Order of two Bloch levels at X in a simple cubic lattice with space group P4̄3m

A particle in the infinite continuum has H = −∇² + V, with

V = −0.1 C₁ + 0.4 C₂
C₁ = cos x + cos y + cos z
C₂ = sin x sin y sin z

Lengths are in units of a/2π and energies of (2πħ/a)²/2m, for a cube of side a. Reciprocal vectors G = (h, j, l) have integer entries, and |G|² = h² + j² + l².

At Bloch vector k = (1/2, 0, 0), sector A is even under (x, y, z) → (x, −z, −y) and (−x, −y, z). Sector B is even under (x, −z, −y), and odd under (−x, −y, z). Bound their lowest levels, E_A and E_B, and Δ = E_B − E_A.

Bounds are rounded outwards (lower ones down, upper ones up). Percentages and bounds on Δ come from the printed numbers.

Term by term V ≥ −(0.1×3 + 0.4×1) = −0.7, and subdividing the cell proves V ≥ v = −0.439.

Sector A has symmetrized waves of kinetic energy 0.25, 1.25, 2.25, …, of which ten are needed.

function | kinetic energy t | mean square
f₁ = cos(x/2) | 0.25 | 1/2
f₂ = cos(x/2) cos y + cos(x/2) cos z | 1.25 | 1/2
f₃ = cos(3x/2) | 2.25 | 1/2
f₄ = cos(x/2) cos y cos z | 2.25 | 1/8
f₅ = sin(x/2) sin y sin z | 2.25 | 1/8
f₆ = cos(3x/2) cos y + cos(3x/2) cos z | 3.25 | 1/2
f₇ = sin(3x/2) sin y sin z | 4.25 | 1/8
f₈ = cos(x/2) cos 2y + cos(x/2) cos 2z | 4.25 | 1/2
f₉ = sin(x/2) sin 2y sin z + sin(x/2) sin y sin 2z | 5.25 | 1/4
f₁₀ = sin(3x/2) sin 2y sin z + sin(3x/2) sin y sin 2z | 7.25 | 1/4

C₁f₁ = (1/2) f₁ + f₂ + (1/2) f₃
C₂f₁ = (1/2) f₅ + (1/2) f₇
Vf₁ = −0.05 f₁ − 0.1 f₂ − 0.05 f₃ + 0.2 f₅ + 0.2 f₇
C₁f₂ = f₁ + (1/2) f₂ + 2 f₄ + (1/2) f₆ + (1/2) f₈
C₂f₂ = (1/4) f₉ + (1/4) f₁₀
Vf₂ = −0.1 f₁ − 0.05 f₂ − 0.2 f₄ − 0.05 f₆ − 0.05 f₈ + 0.1 f₉ + 0.1 f₁₀

So f₁ has energy θ = 0.25 − 0.05 = 0.2, and squared couplings (after normalization) w₂ = 0.1² = 0.01, w₃ = 0.05² = 0.0025, w₅ = 0.2²/4 = 0.01 and w₇ = 0.2²/4 = 0.01. Orthogonal to f₁ and f₂, H ≥ t + v ≥ 2.25 − 0.439 = 1.811. So E = 0.1796 is a lower bound if the Schur complement of H − E on f₁ and f₂ is nonnegative. Each other function lowers that by at most the product of its couplings over t + v − E, which leaves 1/2 × [[a, b], [b, c]], with
a = 0.0204 − 0.0125/1.6314 − 0.01/3.6314 ≥ 0.00998
c = 1.0204 − 0.01/1.6314 − 0.0025/2.6314 − 0.0025/3.6314 − 0.005/4.6314 − 0.005/6.6314 ≥ 1.01079
b = −0.1
As a > 0 and ac ≥ b², E_A ≥ 0.1796. From above, f₁ + u f₂ has energy (0.2 − 0.2 u + 1.2 u²)/(1 + u²), and u = 0.099 gives E_A ≤ 0.1901.

Sector B starts at t = 0.25, 1.25, 2.25, …, of which ten are needed.

function | t | mean square
g₁ = sin(x/2) | 0.25 | 1/2
g₂ = sin(x/2) cos y + sin(x/2) cos z | 1.25 | 1/2
g₃ = sin(3x/2) | 2.25 | 1/2
g₄ = cos(x/2) sin y sin z | 2.25 | 1/8
g₅ = sin(x/2) cos y cos z | 2.25 | 1/8
g₆ = sin(3x/2) cos y + sin(3x/2) cos z | 3.25 | 1/2
g₇ = cos(3x/2) sin y sin z | 4.25 | 1/8
g₈ = sin(x/2) cos 2y + sin(x/2) cos 2z | 4.25 | 1/2
g₉ = cos(x/2) sin 2y sin z + cos(x/2) sin y sin 2z | 5.25 | 1/4
g₁₀ = cos(3x/2) sin 2y sin z + cos(3x/2) sin y sin 2z | 7.25 | 1/4

C₁g₁ = −(1/2) g₁ + g₂ + (1/2) g₃
C₂g₁ = (1/2) g₄ − (1/2) g₇
Vg₁ = 0.05 g₁ − 0.1 g₂ − 0.05 g₃ + 0.2 g₄ − 0.2 g₇
C₁g₂ = g₁ − (1/2) g₂ + 2 g₅ + (1/2) g₆ + (1/2) g₈
C₂g₂ = (1/4) g₉ − (1/4) g₁₀
Vg₂ = −0.1 g₁ + 0.05 g₂ − 0.2 g₅ − 0.05 g₆ − 0.05 g₈ + 0.1 g₉ − 0.1 g₁₀

Here θ = 0.25 + 0.05 = 0.3, and w₂ = 0.1² = 0.01, w₃ = 0.05² = 0.0025, w₄ = 0.2²/4 = 0.01 and w₇ = 0.2²/4 = 0.01. Keeping g₁ and g₂, with E = 0.2791 below 2.25 − 0.439:
a = 0.0209 − 0.0125/1.5319 − 0.01/3.5319 ≥ 0.0099
c = 1.0209 − 0.01/1.5319 − 0.0025/2.5319 − 0.0025/3.5319 − 0.005/4.5319 − 0.005/6.5319 ≥ 1.0108
b = −0.1
As a > 0 and ac ≥ b², E_B ≥ 0.2791. From above, g₁ + u g₂ has energy (0.3 − 0.2 u + 1.3 u²)/(1 + u²), and u = 0.099 gives E_B ≤ 0.2901.

So far 0.089 ≤ Δ ≤ 0.1105, which already puts A lower. Now let P project on a sector's n functions of least kinetic energy, listed above or not. Ritz's upper bound ignores the rest. Schur's lower bound keeps the couplings to them, but lowers V to −0.439 among them. Aronszajn's lowers W = V + 0.439 ≥ 0 to WP(PWP)⁻¹PW, and also bounds the second level, which Temple's inequality needs.

sector | n | Ritz (upper) | Schur | Aronszajn | Temple | (upper − best lower)/splitting | time
A | 1 | 0.200 | 0.173 | 0.175 | 0.149 | 25% | 5 ms
A | 5 | 0.1844 | 0.1814 | 0.1815 | 0.1739 | 2.9% | 5 ms
A | 11 | 0.181805 | 0.181783 | 0.181784 | 0.181666 | 0.021% | 5 ms
A | 26 | 0.18178523 | 0.18178509 | 0.18178509 | 0.18178347 | 0.00014% | 7 ms
B | 1 | 0.300 | 0.270 | 0.272 | 0.240 | 28% | 4 ms
B | 5 | 0.2834 | 0.2806 | 0.2806 | 0.2738 | 2.8% | 5 ms
B | 11 | 0.280943 | 0.280920 | 0.280920 | 0.280797 | 0.023% | 5 ms
B | 26 | 0.28092191 | 0.28092178 | 0.28092178 | 0.28092025 | 0.00013% | 7 ms

Hence 0.09913655 ≤ Δ ≤ 0.09913682, and A is lower. Among all the levels at this k (uncertified), E_A is band 1 and E_B is band 2.

First-order perturbation theory gives Δ = 0.1. Second order gives 0.2 − 0.01/1 − 0.0125/2 − 0.01/4 ≈ 0.18125 for A, which is provably too low, by about 0.54% of |Δ|. For B it gives 0.3 − 0.01/1 − 0.0125/2 − 0.01/4 ≈ 0.28125, which is provably too high, by about 0.33% of |Δ|.

Against E_B ≈ 0.28092178 (from a more precise calculation), at n = 11 the Ritz value, 0.28094241, is 0.00002063 too high and the Schur bound, 0.28092051, is 0.00000127 too low. The omitted part of the state has mean kinetic energy 7.3 and mean potential −0.04 (uncertified), where the bound assumes −0.439. Giving every omitted function the least of their kinetic energies, 6.25, makes the Schur bound 0.28091582, which multiplies its error by 4.7. Using the floor −0.7 instead makes the Schur bound 0.28091960, which multiplies its error by 1.7.